Exactly solvable pieces for the SU(3) Heisenberg model on the centred pyrochlore lattice, J = (1, 1/4)

SU(3) spins, each with three colours, sit on the infinite centred pyrochlore lattice (an extra site inside every tetrahedron). Its 3D cell has six sites (A1 to A4, B1, B2), and A2(0,1,0) is A2 shifted by (0,1,0) cells. Each cell's 20 bonds form two symmetry classes:
class 1, J₁ = 1: A1–A2, A1–A2(0,1,0), A1–A3, A1–A3(1,0,0), A1–A4, A1–A4(0,0,−1), A2–A3, A2–A3(1,−1,0), A2–A4, A2–A4(0,−1,−1), A3–A4, A3–A4(−1,0,−1) (making a connected net)
class 2, J₂ = 1/4: A1–B1, A1–B2, A2–B1(0,−1,0), A2–B2, A3–B1(−1,0,0), A3–B2, A4–B1(0,0,1), A4–B2 (spokes, making a connected net)
H = Σ J Pᵢⱼ counts each bond once, and Pᵢⱼ swaps two sites' colours. Bound the ground-state energy per site, e.

Decimal bounds are rounded outwards (lower ones down, upper ones up). Gaps and percentages come from the printed numbers.

Let pₖ be the mean of ⟨P⟩ over class k. The classes have 2 and 4/3 bonds per site, so e = 2p₁ + (1/3)p₂. An operator inequality on a small piece, averaged over its symmetry copies, constrains p₁ and p₂ in any state. Minimizing e under such constraints gives a lower bound. A piece's sites are numbered as listed. The sum C of all swaps within a set equals Σ (column − row) over the boxes of its Young diagram, which has at most three rows, and subsets' diagrams combine by the Littlewood–Richardson rule. Diagrams are given by row lengths, in the order of the C terms.

Single bonds allow −1 ≤ p₁, p₂ ≤ 1, so e ≥ −7/3, with the optimum p = (−1, −1).

Stars.
(a) On the six-arm star {A1, A2, A3, A4, A2(0,1,0), A3(1,0,0), A4(0,0,−1)}, P₁₂+P₁₃+P₁₄+P₁₅+P₁₆+P₁₇ = C(1…7) − C(2…7) has minimum −2, at [3,3,1] [3,3] (C = 1, 3), [4,2,1] [4,2] (C = 3, 5) and [5,1,1] [5,1] (C = 7, 9), and next −1. Its six bonds of class 1 give 6p₁ ≥ −2, which the last optimum's −6 violates.
(b) On the eight-arm star {A1, A2, A3, A4, B1, B2, A2(0,1,0), A3(1,0,0), A4(0,0,−1)}, P₁₂+P₁₃+P₁₄+P₁₅+P₁₆+P₁₇+P₁₈+P₁₉ = C(1…9) − C(2…9) has minimum −2, at [4,4,1] [4,4] (C = 6, 8), [5,3,1] [5,3] (C = 8, 10), [6,2,1] [6,2] (C = 12, 14) and others, and next −1. Its bonds 1–2, 1–3, 1–4, 1–7, 1–8, 1–9 (class 1) and 1–5, 1–6 (class 2) give 6p₁ + 2p₂ ≥ −2, which the last optimum's −8 violates.
By (a) and (b), e = (1/6)(6p₁) + (1/6)(6p₁ + 2p₂) ≥ −1/3 − 1/3 = −2/3, now at p = (−1/3, 0).

Simplices.
(c) On the tetrahedron {A1, A2, A3, A4}, P₁₂+P₁₃+P₁₄+P₂₃+P₂₄+P₃₄ = C(1…4) has minimum −2, at [2,1,1], and next 0, at [2,2]. Its six bonds of class 1 give 6p₁ ≥ −2, which the last optimum's −2 just meets.
They gain nothing, as p = (−1/3, 0) still satisfies all 4 inequalities kept for these pieces. The others aren't listed here.

Complete multipartite pieces gain nothing, as p = (−1/3, 0) still satisfies all 3 inequalities kept for these pieces, which aren't listed here.

Pieces with weighted inner bonds.
(d) On the 7-site piece {A1, A2, A3, A4, A2(0,1,0), A3(1,0,0), A4(0,0,−1)}, 3(P₁₂+P₁₃+P₁₄+P₁₅+P₁₆+P₁₇) + P₂₃+P₂₄+P₃₄+P₅₆+P₅₇+P₆₇ = 3C(1…7) − 3C(2…7) + C(5…7) + C(2…4) has minimum −6, at [3,2,2] [3,2,1] [2,1] [1³] (C = −1, 0, 0, −3), [3,3,1] [3,3] [2,1] [2,1] (C = 1, 3, 0, 0) and [4,2,1] [4,2] [2,1] [2,1] (C = 3, 5, 0, 0), up to swapping like groups of sites, and next −3. Its twelve bonds of class 1, counted with their weights, give 24p₁ ≥ −6, which the last optimum's −8 violates.
(e) On the 9-site piece {A1, A2, A3, A4, B2, B1, A2(0,1,0), A3(1,0,0), A4(0,0,−1)}, 2(P₁₂+P₁₃+P₁₄+P₁₅+P₁₆+P₁₇+P₁₈+P₁₉) + P₂₃+P₂₄+P₂₅+P₃₄+P₃₅+P₄₅+P₆₇+P₆₈+P₆₉+P₇₈+P₇₉+P₈₉ = 2C(1…9) − 2C(2…9) + C(6…9) + C(2…5) has minimum −4, at [3³] [3,3,2] [2,1,1] [2,1,1] (C = 0, 0, −2, −2), [4,3,2] [4,3,1] [2,2] [2,1,1] (C = 3, 4, 0, −2) and [4,4,1] [4,4] [2,2] [2,2] (C = 6, 8, 0, 0), up to swapping like groups of sites, and next −2. Its twelve class-1 and eight class-2 bonds, counted with their weights, give 18p₁ + 10p₂ ≥ −4, which the last optimum's −6 violates.
By (d) and (e), e = (7/120)(24p₁) + (1/30)(18p₁ + 10p₂) ≥ −7/20 − 2/15 = −29/60, now at p = (−1/4, 1/20).

Trial states give upper bounds.
A group of n sites, antisymmetrized in n colours, has P = −1 inside. Between groups of n and m sites with s colours in common, ⟨P⟩ = s/(nm).
Colour {A1, A2(0,1,0), A4(0,0,−1)} with 1,2,3, {A2, A3, A4} with 1,2,3, {B1} with 1, {B2} with 1, {A1(0,0,1), A3(0,0,1), A4(0,0,1)} with 1,2,3, {A2(0,0,1), A1(0,−1,1), A3(1,−1,1)} with 1,2,3, {B1(0,0,1)} with 1, {B2(0,0,1)} with 1, {B1(0,0,2)} with 1 and {B2(0,0,2)} with 1, and repeat by (1,0,0), (1,−2,1) and (0,1,1). Then p₁ = (12 × (−1) + 24 × 1/3)/36 = −1/9 and p₂ = 1/3, so e ≤ −1/9 < −0.1111.
Random colours have e = 7/9, and the trial state gains 8/9 on that.

Each row keeps the pieces above it, except in the last column. Gaps run from the exact fractions above to the −1/9 of the trial state, relative to that gain.
pieces added | inequalities kept for these pieces (the strongest for each left side) | e ≥ | gap | e ≥ from these and single bonds
single bonds | 4 | −2.3334 | 250% | −2.3334
stars | 6 | −0.6667 | 63% | −0.6667
simplices | 4 | −0.6667 | 63% | −0.6667
complete multipartite pieces | 3 | −0.6667 | 63% | −1.1667
pieces with weighted inner bonds | 56 | −0.4834 | 42% | −0.4834
The last column also rests on:
  6p₁ + 4p₂ ≥ −2, from equal weights on the 5-site simplex {A1, A2, A3, A4, B2}
  4p₁ ≥ −2, from equal weights on the square {A1, A2, A3, A4} (opposite corners first)
  2p₁ + 2p₂ ≥ −2, from equal weights on the square {A1, A2, A3, B2} (opposite corners first)
  for simplices, e = (1/4)(6p₁) + (1/12)(6p₁ + 4p₂) ≥ −1/2 − 1/6 = −2/3
  for complete multipartite pieces, e = (5/12)(4p₁) + (1/6)(2p₁ + 2p₂) ≥ −5/6 − 1/3 = −7/6
Of the inequalities kept in all rows together, 61 aren't printed above, as no bound in the table needs them.

So −0.4834 ≤ e ≤ −0.1111. The trial state leaves slack 10/3 in (d) and 16/3 in (e). Multiplied by 7/120 and 1/30, that is 52% and 48% of the gap of 67/180. With e ≤ −1/9, single bonds and the lettered inequalities force −0.250 ≤ p₁ ≤ 0.016; p₂ ≥ −0.429.

Varying J₂ alone also uses:
  4p₂ ≥ −2, from equal weights on the four-arm star {B1, A1, A2(0,1,0), A3(1,0,0), A4(0,0,−1)}
The bound is then a broken line:
J₂ | optimal p | e ≥
0 to 5/6 | (−1/4, 1/20) | −1/2 + (1/15)J₂
5/6 to 2 | (1/18, −1/2) | 1/9 − (2/3)J₂